A Schur complement for hard-core bosons on a graph of six sites and eleven bonds

The bonds ⟨ij⟩ are 1–2, 1–3, 1–4, 1–5, 2–4, 2–6, 3–4, 3–5, 3–6, 4–5, 5–6. N bosons, at most one to a site, have H = Σ [V nᵢnⱼ − t(bᵢ†bⱼ + bⱼ†bᵢ)]. Enclose the lowest eigenvalue E₀ for
  (a) N = 2; t = 3 on 1–4, 3–5, 2 on 1–2, 2–4, 3–6, 5–6 and 1 elsewhere; V = 2 on 1–4, 3–5 and −4 elsewhere
  (b) N = 2; t = 1 on 2–6 and 2 elsewhere; V = 8 on 2–6, −4 on 1–4, 3–5 and −1 elsewhere
  (c) N = 2; t = 1; V = −2

Bounds, including intermediate ones, are rounded outwards (lower ones down, upper ones up). Percentages come from the rounded numbers as printed.

(a) No off-diagonal element is positive, so by Perron–Frobenius some ground state is nonnegative and has every symmetry. Up to the site permutations (1 3 4 5)(2 6) and (1 4), the amplitudes (with their weights) are ψ₁ on 110000 (4), ψ₂ on 101000 (4), ψ₃ on 100100 (2), ψ₄ on 100001 (4), ψ₅ on 010001 (1). The weight w counts the configurations that share an amplitude. H is symmetric for the squared norm Σ wψ², and ⟨H⟩ = Σ wψ(Hψ)/Σ wψ². On the amplitudes, H acts as
  (Hψ)₁ = −7ψ₁ − 2ψ₃ − 3ψ₄
  (Hψ)₂ = −10ψ₂ − 2ψ₃ − 4ψ₄
  (Hψ)₃ = −4ψ₁ − 4ψ₂ + 2ψ₃
  (Hψ)₄ = −3ψ₁ − 4ψ₂ − 3ψ₄ − 2ψ₅
  (Hψ)₅ = −8ψ₄ − 4ψ₅

Single out ψ₂, which has the lowest diagonal entry. Call its index a, and write Hₐₖ for the coefficient of ψₖ in (Hψ)ₐ. The block Q of the other amplitudes has no positive off-diagonal element. So for any positive vector u, it exceeds the diagonal matrix of the ratios dₖ = (Qu)ₖ/uₖ by a sum of squares. Eliminating those amplitudes then proves H ≥ E, if E is below every dₖ and Σₖ HₐₖHₖₐ/(dₖ − E) ≤ Hₐₐ − E. With u = (1, …, 1) the ratios are −12, −2, −8, −12, and E = −13.57 passes:
  8/(−2 + 13.57) + 16/(−8 + 13.57) ≤ 3.5640 ≤ −10 + 13.57 = 3.57.

With u = (17, 15, 25, 22) the ratios are −224/17, −38/15, −34/5, −144/11, and E = −13.24 passes:
  8/(−38/15 + 13.24) + 16/(−34/5 + 13.24) ≤ 3.2317 ≤ −10 + 13.24 = 3.24.

For an upper bound, ψ = (4, 10, 4, 6, 5) has Hψ = (−54, −132, −48, −80, −68) and ⟨H⟩ = (−864 − 5280 − 384 − 1920 − 340)/(64 + 400 + 32 + 144 + 25) = −8788/665 ≤ −13.2150. Second-order perturbation theory, Hₐₐ − Σₖ HₐₖHₖₐ/(Hₖₖ − Hₐₐ), gives −10 − 2/3 − 16/7 ≈ −12.952, provably too high.

Hence −13.24 ≤ E₀ ≤ −13.2150, a gap of 0.27% of the trial energy's depth below the best unsymmetrized configuration (at −4). Numerically (uncertified) E₀ ≈ −13.2221, so the lower bound has 72% of the slack.

(b) Now
  (Hψ)₁ = −3ψ₁ − 2ψ₃ − 5ψ₄
  (Hψ)₂ = −5ψ₂ − 4ψ₃ − 4ψ₄
  (Hψ)₃ = −4ψ₁ − 8ψ₂ − 4ψ₃
  (Hψ)₄ = −5ψ₁ − 4ψ₂ − 2ψ₄ − 2ψ₅
  (Hψ)₅ = −8ψ₄ + 8ψ₅

Single out ψ₂. With u = (1, …, 1) the ratios are −10, −8, −9, 0, and E = −13.89 passes:
  32/(−8 + 13.89) + 16/(−9 + 13.89) ≤ 8.7050 ≤ −5 + 13.89 = 8.89.

For an upper bound, ψ = (6, 10, 12, 7, 3) has Hψ = (−77, −126, −152, −90, −32) and ⟨H⟩ = (−1848 − 5040 − 3648 − 2520 − 96)/(144 + 400 + 288 + 196 + 9) ≤ −12.6827. Second-order perturbation theory gives −5 − 32 − 16/3 ≈ −42.333, provably too low.

Hence −13.89 ≤ E₀ ≤ −12.6827, a gap of 14% of the trial energy's depth below the best unsymmetrized configuration (at −4). Numerically E₀ ≈ −12.6854, so the lower bound has over 99% of the slack.

(c) Now
  (Hψ)₁ = −3ψ₁ − ψ₃ − 3ψ₄
  (Hψ)₂ = −4ψ₂ − 2ψ₃ − 2ψ₄
  (Hψ)₃ = −2ψ₁ − 4ψ₂ − 2ψ₃
  (Hψ)₄ = −3ψ₁ − 2ψ₂ − ψ₄ − ψ₅
  (Hψ)₅ = −4ψ₄ − 2ψ₅

Single out ψ₂. With u = (1, …, 1) the ratios are −7, −4, −5, −6, and E = −7.68 passes:
  8/(−4 + 7.68) + 4/(−5 + 7.68) ≤ 3.6665 ≤ −4 + 7.68 = 3.68.

With u = (6, 8, 6, 5) the ratios are −22/3, −7/2, −29/6, −34/5, and E = −7.5 passes:
  8/(−7/2 + 7.5) + 4/(−29/6 + 7.5) ≤ 3.5000 ≤ −4 + 7.5 = 3.5.

For an upper bound, ψ = (3, 4, 4, 3, 2) has Hψ = (−22, −30, −30, −22, −16) and ⟨H⟩ = (−264 − 480 − 240 − 264 − 32)/(36 + 64 + 32 + 36 + 4) = −320/43 ≤ −7.4418. Second-order perturbation theory gives −4 − 4 − 4/3 ≈ −9.333, provably too low.

Hence −7.5 ≤ E₀ ≤ −7.4418, a gap of 1.1% of the trial energy's depth below the best unsymmetrized configuration (at −2). Numerically E₀ ≈ −7.4446, so the lower bound has 95% of the slack.